The magnetization curve of a spin-(½, 1, ½) Heisenberg strip with three sites, two triangles and one pendant spin per cell

Each cell n ∈ ℤ has spins aₙ, bₙ and cₙ of lengths ½, 1 and ½ (ħ = 1), and

H = H₀ − h Sᶻ_total, with H₀ = Σₙ [aₙ·bₙ + aₙ·aₙ₊₁ + aₙ·bₙ₊₁ + bₙ·aₙ₊₁ + bₙ·cₙ].

Bound M, the ground state's Sᶻ per cell, for h ≥ 0.

Bounds on energies, M and h are rounded outwards (lower ones down, upper ones up). Widths come from the printed bounds.

Let e(h) be the ground-state energy per cell. At h = 3.2, the translates of

K = 0.5 a₁·b₁ + 0.5 a₂·b₂ + a₁·a₂ + a₁·b₂ + b₁·a₂ + b₁·c₁ − 1.6 aᶻ₁ − 1.6 aᶻ₂ − 1.9 bᶻ₁ − 1.3 bᶻ₂ − 3.2 cᶻ₁

add up to H. The lowest sectors of K begin at −4.007 for total Sᶻ = ½ (18 states), −5.088 for 3/2 (12), −5.1332 for 5/2 (5) and −4.15 for 7/2 (1). So e(3.2) ≥ −5.134.

Below, L ≤ e comes in the same way from clusters of up to ten spins, with optimized weights. These are separate certificates, which are not printed, and L(3.2) = −4.903 improves on the bound from K. A matrix-product state with ⟨H₀⟩ ≤ ε and magnetization m (both rounded safely) gives e ≤ U = ε − hm, rounded up. Reversing all spins shows that M ≥ 0 for h > 0. A ground state at h is a trial state at h′, so (h′ − h)M ≤ U(h) − L(h′), and the best h′ on each side gives the last column. A cluster certificate proves M = 2 for h > 5.165.

h | ε | m | U | L | proved M
0 | −2.5005 | 0 | −2.5005 | −2.584 | within ±0.23
0.4 | −2.4705 | 0.096 | −2.5089 | −2.607 | 0 to 0.43
0.8 | −2.3492 | 0.2963 | −2.5862 | −2.678 | 0.002 to 0.66
1.2 | −2.0988 | 0.5448 | −2.7525 | −2.849 | 0.18 to 0.92
1.6 | −1.687 | 0.8385 | −3.0286 | −3.126 | 0.44 to 1.10
2 | −1.4111 | 1 | −3.4111 | −3.488 | 0.71 to 1.21
2.4 | −1.0706 | 1.1479 | −3.8255 | −3.903 | 0.87 to 1.35
2.8 | −0.7164 | 1.2849 | −4.3141 | −4.379 | 1.03 to 1.47
3.2 | −0.3449 | 1.4086 | −4.8524 | −4.903 | 1.18 to 1.55
3.6 | −0.0411 | 1.5 | −5.4411 | −5.49 | 1.34 to 1.63
4 | 0.2899 | 1.5862 | −6.0549 | −6.091 | 1.43 to 1.73
4.4 | 0.691 | 1.6817 | −6.7084 | −6.745 | 1.54 to 1.81
4.8 | 1.1744 | 1.7866 | −7.4012 | −7.443 | 1.64 to 1.88
5.2 | 2.25 | 2 | −8.15 | −8.15 | 2

The trial magnetization rises at every step of this grid until it saturates.

At h = 2.4, the rows 1.6 and 3.2 give (−3.126 + 3.8255)/0.8 ≤ M ≤ (−3.8255 + 4.903)/0.8. That interval depends on the cluster (a run of sites in the order a₁, b₁, c₁, a₂, …) as follows.

best of up to three clusters of each length, by the sum of both L | L(1.6) | L(3.2) | M(2.4) | width, as a part of saturation | time
a₁…b₂ | −3.509 | −5.134 | 0.39 to 1.64 | 63% | 0.08 s
a₁…c₂ | −3.484 | −5.133 | 0.42 to 1.64 | 61% | 0.09 s
a₁…a₃ | −3.279 | −4.982 | 0.68 to 1.45 | 39% | 0.4 s
a₁…b₃ | −3.149 | −4.961 | 0.84 to 1.42 | 29% | 1 s
a₁…c₃ | −3.142 | −4.96 | 0.85 to 1.42 | 29% | 2 s
first table (up to 10 spins) | −3.126 | −4.903 | 0.87 to 1.35 | 24% | 4 s

The rounded table can't prove an exactly flat plateau, but it limits how wide one can be. A state of magnetization M has ⟨H₀⟩ ≥ L + hM for every row of the first table. To be a ground state it must lie at or below every trial energy, which is possible only between the fields listed here for chosen values of M.

M | ⟨H₀⟩ ≥ | lowest h | highest h
0 | −2.584 | 0 | (−2.3492 + 2.584)/0.2963 ≤ 0.80
1 | −1.488 | (−1.488 + 2.0988)/(1 − 0.5448) ≥ 1.34 | (−0.7164 + 1.488)/(1.2849 − 1) ≤ 2.71